Delsarte–Yudin bounds for 32 pure states on ℂP³ with the double-Gaussian potential exp(−2.5r²) − 0.5 exp(−7.5r²)

N = 32 pure states of a system with 4 levels act as classical particles. Unit vectors x and y have the distance r = √(1 − |⟨x,y⟩|²). The energy E sums exp(−2.5r²) − 0.5 exp(−7.5r²) over all 496 pairs, and E₀ is its minimum. Particles may coincide.

Bounds are rounded outwards (lower ones down, upper ones up). Gaps and the slack on the trial come from the printed bounds, and shares of the slack are rounded so that they add up.

Write exp(−2.5r²) − 0.5 exp(−7.5r²) as f(t), with t = |⟨x,y⟩|². The zonal polynomials of ℂP³ are P₁ = (4t − 1)/3, P₂ = (15t² − 10t + 1)/6, P₃ = (56t³ − 63t² + 18t − 1)/10, P₄ = (210t⁴ − 336t³ + 168t² − 28t + 1)/15, P₅ = (792t⁵ − 1650t⁴ + 1200t³ − 360t² + 40t − 1)/21, … By the addition theorem, each structure factor S_k = 1 + (1/16) Σ_pairs P_k(t) is a sum of squares. For h = Σ c_k P_k,
E = 512 c₀ − 16 h(1) + Σ_pairs (f − h) + 16 Σ_(k≥1) c_k S_k,
so E₀ ≥ 512 c₀ − 16 h(1) if h ≤ f and c₁, c₂, … ≥ 0. Numerically f = 0.168 + 0.342 P₁ + 0.173 P₂ − 0.0204 P₃ − 0.0729 P₄ − 0.0521 P₅ − 0.0248 P₆ + … The negative P₃ term rules out h = f.

Linear programs find h, and interval arithmetic proves h ≤ f. The dual optimum (uncertified) gives a particle w partners at each contact point t, and its first negative S_k shows the least degree worth trying next.
degree | t (w) with w ≥ 0.01 | f(t) | lower bound | next S_k ≤ −0.002 (k ≤ 14) | seconds
1 | 0.226 (31) | 0.143 | 70.85 | S₂ = −1.5 | 0.04
2 | 0.2 (30), 1 (1) | 0.134, 0.5 | 72.366 | – | 0.04

The best of 300 descents puts the particles on 21 sites, to within r = 0.02: 1 site holding 3, 9 sites holding 2 and 11 sites holding 1. Between sites t runs from 0.001 to 0.512. Its S_k start 0.0063, 0.11, 2.8, 1.6, 1.5, 2.0. Its verified energy gives 72.366 ≤ E₀ ≤ 73.291. Random positions average 83.43, so the correlation energy (the amount that the upper bound saves) is 10.14. Relative to the correlation energy, the gap is 24% at degree 1 and 9.1% at 2.

A short certificate is exactly
h = 0.1569 + 0.279 P₁ + 0.064 P₂,
with h ≤ f proved on 8 subintervals. It has h(1) = 0.4999 against f(1) = 0.5, so E₀ ≥ 72.334. Its slack on the trial is 0.957. From unrounded values, the S_k supply 14.2% of that, including S₁ (3.0%) and S₂ (11.2%). The table shares out the rest, assigning the trial's pairs to the nearest local minimum of f − h.
t | P₁, P₂ | f | h | pairs | share of slack
0.201 | −0.065, −0.067 | 0.1344 | 0.1344 | 484 | 85.7%
1 | 1, 1 | 0.5000 | 0.4999 | 12 | 0.1%

The same h gives E₀ ≥ 0.07845N² − 0.24995N for every N.
N | lower | trial's sites × occupancy | upper
30 | 63.10 | 5×2 + 20×1 | 64.43
31 | 67.64 | 6×2 + 19×1 | 69.04
32 | 72.334 | 1×3 + 9×2 + 11×1 | 73.291
33 | 77.18 | 9×2 + 15×1 | 78.58
34 | 82.189 | 2×3 + 14×2 | 82.396

Must particles come close? If all pairs have r ≥ r₀, h ≤ f is only needed there, and degree 14 gives E ≥ 72.438 for r₀ = 0.05, E ≥ 72.649 for r₀ = 0.1 and E ≥ 73.387 for r₀ = 0.2. The last exceeds the upper bound, so every ground state has a pair with r < 0.2.